Bazley's bounds for two charged anyons with statistics parameter 2/3 in a trap

Two anyons in a plane gain the phase exp(iπα), α = 2/3, on exchange, and their wavefunction vanishes at contact. They have H = ½(p₁² + p₂² + r₁² + r₂²) + V in oscillator units, with V = 5/r at distance r. E is the lowest level with relative angular momentum −2 + α and an unexcited centre of mass.

Bounds are rounded outwards (lower ones down, upper ones up). Gaps and other percentages come from the printed numbers.

Write the state as f(r) times the free r^(4/3) exp(−r²/4). On f, H = 10/3 + K + V, and means ⟨…⟩ have the weight r^(11/3) exp(−r²/2). Here Krᵏ = k rᵏ − k(k + 8/3) rᵏ⁻², so Kr² = −28/3 + 2r² and Kr⁴ = −(80/3)r² + 4r⁴. ⟨Krᵏ⟩ = 0 and ⟨r⟩ = μ = √2 Γ(17/6)/Γ(7/3) ≈ 2.048363 give ⟨r⁻¹⟩ = (3/11)μ, ⟨r²⟩ = 14/3, ⟨r³⟩ = (17/3)μ, ⟨r⁴⟩ = 280/9, ⟨r⁵⟩ = (391/9)μ, ⟨r⁶⟩ = 7280/27, ⟨r⁷⟩ = (11339/27)μ, ⟨r⁸⟩ = 232960/81 and ⟨r⁹⟩ = (396865/81)μ.

K has eigenfunctions f₀ = 1, f₁ = 1 − (3/14)r² and f₂ = 1 − (3/7)r² + (9/280)r⁴, at 0, 2 and 4, and ⟨f₁²⟩ = ⟨1 − (3/7)r² + (9/196)r⁴⟩ = 1 − 2 + 10/7 = 3/7 and ⟨f₂²⟩ = ⟨1 − (6/7)r² + (243/980)r⁴ − (27/980)r⁶ + (81/78400)r⁸⟩ = 1 − 4 + 54/7 − 52/7 + 104/35 = 9/35. If P projects on the first n, Schwarz's inequality gives Bazley's V ≥ P(PV⁻¹P)⁻¹P. K plus this smaller operator is an n × n matrix with all other levels untouched, so its levels are lower bounds. V⁻¹ = r/5 needs
⟨f₀|r|f₀⟩ = ⟨r⟩ = μ
⟨f₀|r|f₁⟩ = ⟨r − (3/14)r³⟩ = μ − (17/14)μ = −(3/14)μ
⟨f₁|r|f₁⟩ = ⟨r − (3/7)r³ + (9/196)r⁵⟩ = μ − (17/7)μ + (391/196)μ = (111/196)μ
⟨f₀|r|f₂⟩ = ⟨r − (3/7)r³ + (9/280)r⁵⟩ = μ − (17/7)μ + (391/280)μ = −(9/280)μ
⟨f₁|r|f₂⟩ = ⟨r − (9/14)r³ + (243/1960)r⁵ − (27/3920)r⁷⟩ = μ − (51/14)μ + (10557/1960)μ − (11339/3920)μ = −(117/784)μ
⟨f₂|r|f₂⟩ = ⟨r − (6/7)r³ + (243/980)r⁵ − (27/980)r⁷ + (81/78400)r⁹⟩ = μ − (34/7)μ + (10557/980)μ − (11339/980)μ + (11339/2240)μ = (6381/15680)μ.
Normalized, V⁻¹ ≈ [[0.4097, −0.1341, −0.02597], [−0.1341, 0.5414, −0.1842], [−0.02597, −0.1842, 0.6483]], which is inverted before rounding.
n = 1 gives the level 5/(μ) ≈ 2.441, but f₁ stays at 2, so only E − 10/3 ≥ 2.
For n = 2, inverting and adding K gives [[2.6564, 0.6580], [0.6580, 4.0102]], with lowest eigenvalue 3.3333 − √(0.6769² + 0.6580²) ≈ 2.389 < 4, so E − 10/3 ≥ 2.389.
For n = 3, inverting and adding K gives [[2.71956, 0.78674, 0.33240], [0.78674, 4.27242, 0.67700], [0.33240, 0.67700, 5.74801]], with lowest eigenvalue 2.390 < 6, so E − 10/3 ≥ 2.389.

From above, ⟨1/r − (3/14)r⟩ = (3/11)μ − (3/14)μ = (9/154)μ and ⟨1/r − (3/7)r + (9/196)r³⟩ = (3/11)μ − (3/7)μ + (51/196)μ = (225/2156)μ give the Ritz matrix [[2.793, 0.914], [0.914, 4.494]], with lowest eigenvalue 3.6435 − √(0.8505² + 0.914²) ≈ 2.395. Here are the bounds on E − 10/3, with gaps relative to V's shift of this level, about 2.39.
n | lower | upper | gap
1 | 2.000 | 2.794 | 33%
2 | 2.3892 | 2.3950 | 0.24%
4 | 2.3905 | 2.3925 | 0.084%
8 | 2.39134 | 2.39188 | 0.023%
16 | 2.39162 | 2.39177 | 0.0063%
32 | 2.391703 | 2.391740 | 0.0015%
The last step divides the gap by 0.0063/0.0015 ≈ 4.2 ≈ 2^2.1, and 86% of the rest is the lower bound's, measured from the middle of the final enclosure. Even functions miss the cusp f′(0)/f(0) = 15/11. Inner projections and Rayleigh–Ritz on 6 powers of r, odd ones included (20 ms), give 2.39173493029 ≤ E − 10/3 ≤ 2.39173493040. Altogether 5.72506826362 ≤ E ≤ 5.72506826374.